Kambe's coupling scheme for a Heisenberg magnet on the complete graph of five sites

Site i has spin sᵢ and spin vector Sᵢ (ħ = 1). Find the lowest eigenvalue E₀, and the fields h at which the magnetization jumps when −hΣᵢ Sᵢᶻ is added, for
  (a) H = 5S₁·S₂ + 5S₁·S₃ + 5S₁·S₄ + S₁·S₅ − 2S₂·S₃ + 5S₂·S₄ + S₂·S₅ + 5S₃·S₄ + S₃·S₅ + S₄·S₅, with all spins 1/2
  (b) H = S₁·S₂ + S₁·S₃ + S₁·S₄ + 3S₁·S₅ + 2S₂·S₃ − 2S₂·S₄ + 3S₂·S₅ − 2S₃·S₄ + 3S₃·S₅ + 3S₄·S₅, with all spins 1/2
  (c) H = −S₁·S₂ − S₁·S₃ − S₁·S₄ + S₁·S₅ + 5S₂·S₃ − S₂·S₄ + S₂·S₅ − S₃·S₄ + S₃·S₅ + S₄·S₅, with all spins 1/2
  (d) H = S₁·S₂ + S₁·S₃ + S₁·S₄ + S₁·S₅ − S₂·S₃ + 2S₂·S₄ + S₂·S₅ + 2S₃·S₄ + S₃·S₅ + S₄·S₅, with all spins 1/2

(a) Let A = S₂ + S₃, B = A + S₄, C = S₁ + B, S = C + S₅. Then
  H = −2S₂·S₃ + 5A·S₄ + 5S₁·B + C·S₅ = −(7/2)A² + 2C² + (1/2)S² − 21/8.
These squares commute, a group of spin p has the square p(p + 1), and only the triangle rule ties their spins. For each spin of each group, keep the least sum of the terms within it, with the spins of its two parts that reach it:
  For A, spin 0 gives 0; 1 gives −7
  For B, spin 1/2 from (1, 1/2) gives −7; 3/2 from (1, 1/2) gives −7
  For C, spin 0 from (1/2, 1/2) gives −7; 1 from (1/2, 1/2) gives −7 + 4 = −3; 2 from (1/2, 3/2) gives −7 + 12 = 5
  For S, spin 1/2 from (0, 1/2) gives −7 + 3/8 = −53/8; 3/2 from (1, 1/2) gives −3 + 15/8 = −9/8; 5/2 from (2, 1/2) gives 5 + 35/8 = 75/8

So E₀ = −53/8 − 21/8 = −37/4, at total spin 1/2. Every square is at its own optimum. The slopes of the lower convex hull of the last line are the fields: the magnetization jumps to 3/2 at h = 11/2 and to 5/2 at h = 21/2.

(b) With the same groups,
  H = 2S₂·S₃ − 2A·S₄ + S₁·B + 3C·S₅ = 2A² − (3/2)B² − C² + (3/2)S² − 9/4.
The least partial sums are
  For A, spin 0 gives 0; 1 gives 4
  For B, spin 1/2 from (0, 1/2) gives −9/8; 3/2 from (1, 1/2) gives 4 − 45/8 = −13/8
  For C, spin 0 from (1/2, 1/2) gives −9/8; 1 from (1/2, 3/2) gives −13/8 − 2 = −29/8; 2 from (1/2, 3/2) gives −13/8 − 6 = −61/8
  For S, spin 1/2 from (1, 1/2) gives −29/8 + 9/8 = −5/2; 3/2 from (2, 1/2) gives −61/8 + 45/8 = −2; 5/2 from (2, 1/2) gives −61/8 + 105/8 = 11/2

So E₀ = −5/2 − 9/4 = −19/4, at total spin 1/2. Minimizing each square separately would give −51/4, 168% too low. The magnetization jumps to 3/2 at h = 1/2 and to 5/2 at h = 15/2.

(c) With the same groups,
  H = 5S₂·S₃ − A·S₄ − S₁·B + C·S₅ = 3A² − C² + (1/2)S² − 27/8.
The least partial sums are
  For A, spin 0 gives 0; 1 gives 6
  For B, spin 1/2 from (0, 1/2) gives 0; 3/2 from (1, 1/2) gives 6
  For C, spin 0 from (1/2, 1/2) gives 0; 1 from (1/2, 1/2) gives −2; 2 from (1/2, 3/2) gives 6 − 6 = 0
  For S, spin 1/2 from (1, 1/2) gives −2 + 3/8 = −13/8; 3/2 from (1, 1/2) gives −2 + 15/8 = −1/8; 5/2 from (2, 1/2) gives 35/8

So E₀ = −13/8 − 27/8 = −5, at total spin 1/2. Minimizing each square separately would give −9, 80% too low. The magnetization jumps to 3/2 at h = 3/2 and to 5/2 at h = 9/2.

(d) With the same groups,
  H = −S₂·S₃ + 2A·S₄ + S₁·B + C·S₅ = −(3/2)A² + (1/2)B² + (1/2)S² − 3/4.
The least partial sums are
  For A, spin 0 gives 0; 1 gives −3
  For B, spin 1/2 from (1, 1/2) gives −3 + 3/8 = −21/8; 3/2 from (1, 1/2) gives −3 + 15/8 = −9/8
  For C, spin 0 from (1/2, 1/2) gives −21/8; 1 from (1/2, 1/2) gives −21/8; 2 from (1/2, 3/2) gives −9/8
  For S, spin 1/2 from (0, 1/2) gives −21/8 + 3/8 = −9/4; 3/2 from (1, 1/2) gives −21/8 + 15/8 = −3/4; 5/2 from (2, 1/2) gives −9/8 + 35/8 = 13/4

So E₀ = −9/4 − 3/4 = −3, at total spin 1/2. Every square is at its own optimum. The magnetization jumps to 3/2 at h = 3/2 and to 5/2 at h = 4.